Ground state of a quantum graph with one independent loop and four Dirichlet ends

The wires are AB, BD, CF, FH, HI, IK, DO, FO, HO of length 1; BC, BE, CK, DG, IJ, KO of length 3. On each, the Hamiltonian is −d²/dx². At an end marked O, ψ = 0. At the vertices A to K, ψ is continuous and its outgoing slopes add up to zero. Bound the lowest level λ₁.

Bounds are rounded outwards (lower ones down, upper ones up), and the tabulated energies are rounded up. Gaps come from the printed bounds.

The total length is 27, and cutting AB, BE, DG or IJ would isolate a part from O, so rearrangement onto an interval with one free end gives λ₁ ≥ π²/2916 ≥ 0.00338.

The torsion function w solves −w″ = 1. Its vertex values, named after the vertices, obey Σ(own − neighbour's)/ℓ = Σℓ/2, summed over a vertex's wires, of lengths ℓ:

2A − 2B = 1
−3A + 8B − C − 3D − E = 12
−2B + 10C − 6F − 2K = 21
−6B + 14D − 2G = 15
−2B + 2E = 9
−2C + 6F − 2H = 3
−2D + 2G = 9
−2F + 6H − 2I = 3
−6H + 14I − 2J − 6K = 15
−2I + 2J = 9
−2C − 6I + 10K = 21

So (A, B, C, D, E, F, G, H, I, J, K) = (2170, 2094, 1587, 1351, 2778, 899, 2035, 882, 1519, 2203, 1548)/152.

wire | ℓ | w, with x from the first end | maximum | ∫w | ∫w²
AB | 1 | 1085/76 − x²/2 | 14.28 at A | 14.110 | 199.10
BC | 3 | 1047/76 + 59x/152 − x²/2 | 13.85 at x = 59/152 | 38.576 | 499.15
BD | 1 | 1047/76 − 667x/152 − x²/2 | 13.78 at B | 11.416 | 132.31
BE | 3 | 1047/76 + 3x − x²/2 | 18.276 at E | 50.329 | 849.73
CF | 1 | 1587/152 − 153x/38 − x²/2 | 10.44 at C | 8.261 | 69.95
CK | 3 | 1587/152 + 215x/152 − x²/2 | 11.44 at x = 215/152 | 531/16 | 367.49
DG | 3 | 1351/152 + 3x − x²/2 | 13.39 at G | 35.664 | 429.38
FH | 1 | 899/152 + 59x/152 − x²/2 | 5.990 at x = 59/152 | 5.942 | 35.31
HI | 1 | 441/76 + 713x/152 − x²/2 | 9.993 at I | 7.981 | 65.17
IJ | 3 | 1519/152 + 3x − x²/2 | 14.49 at J | 38.980 | 511.89
IK | 1 | 1519/152 + 105x/152 − x²/2 | 10.23 at x = 105/152 | 10.172 | 103.48
DO | 1 | 1351/152 − 1275x/152 − x²/2 | 8.888 at D | 4.527 | 27.08
FO | 1 | 899/152 − 823x/152 − x²/2 | 5.914 at F | 3.041 | 12.16
HO | 1 | 441/76 − 403x/76 − x²/2 | 5.803 at H | 2.985 | 11.72
KO | 3 | 387/38 − 36x/19 − x²/2 | 387/38 at K | 333/19 | 128.66

For a positive function, the least value of −w″/w is a lower bound (Barta), so λ₁ ≥ 1/max w ≥ 0.05471. As a trial state, w gives λ₁ ≤ ∫w/∫w² ≈ 282.70/3442.6, at most 0.08212.

Grounding one more vertex (ψ = 0 there) gives a lowest level of at most λ₂. The new torsion function peaks at 13.72 for A, 607/46 for B, 141/10 for C, 13.82 for D, 13.96 for E, 16.52 for F, 15.90 for G, 501/29 for H, 17.09 for I, 17.82 for J and 471/28 for K. With B grounded it has A = 1/2, C = 146/23, D = 2, E = 9/2, F = 97/23, G = 13/2, H = 221/46, I = 200/23, J = 607/46, K = 395/46 and peaks at J, so Barta gives λ₂ ≥ 0.0757.

With more digits, the energy of w is 282.697/3442.58 ≈ 0.082118, and its variance is 27/3442.58 − 0.082118² ≈ 0.0010996. Temple's inequality needs λ₂ above that energy, so 0.0757 is of no use with w. Each further step solves −v″ = w and replaces w by v. The table gives its energy and variance, and Temple's bound both with λ₂ ≥ 0.0757 and with λ₂ ≥ 0.12, which an exact count of levels proves.

step | upper | variance | lower, with 0.0757 | with 0.12 | smaller gap/upper | time so far
1 | 0.08212 | 0.0010996 | no bound | 0.05309 | 35% | <1 ms
2 | 0.07944 | 6.2×10⁻⁵ | no bound | 0.07791 | 1.9% | 4 ms
3 | 0.078761 | 2.0×10⁻⁵ | no bound | 0.07827 | 0.62% | 7 ms
4 | 0.07850 | 8.0×10⁻⁶ | no bound | 0.07830 | 0.25% | 9 ms

With the bound on λ₂ at 1.53 times the last energy, this converges slowly. On a wire of length ℓ, a solution of energy k² is fixed by its end values, which allows an exact count. The number of levels below k² is Σ⌊kℓ/π⌋ plus the number of negative Gaussian pivots of the vertex matrix with diagonal Σ cot kℓ and off-diagonals −1/sin kℓ.

Here every kℓ is below π, so only the pivots count.

k | pivots, A to K | count
0.2798 | 3.48, 4.99, 4.91, 5.04, 0.291, 7.07, 0.221, 8.17, 6.25, 0.609, 0.0061 | 0
0.2799 | 3.48, 4.99, 4.91, 5.03, 0.290, 7.07, 0.220, 8.16, 6.25, 0.608, −0.010 | 1

The count alone gives 0.078288 ≤ λ₁ ≤ 0.078345. The iteration's best lower bound is sharper, so in all 0.07830 ≤ λ₁ ≤ 0.078345.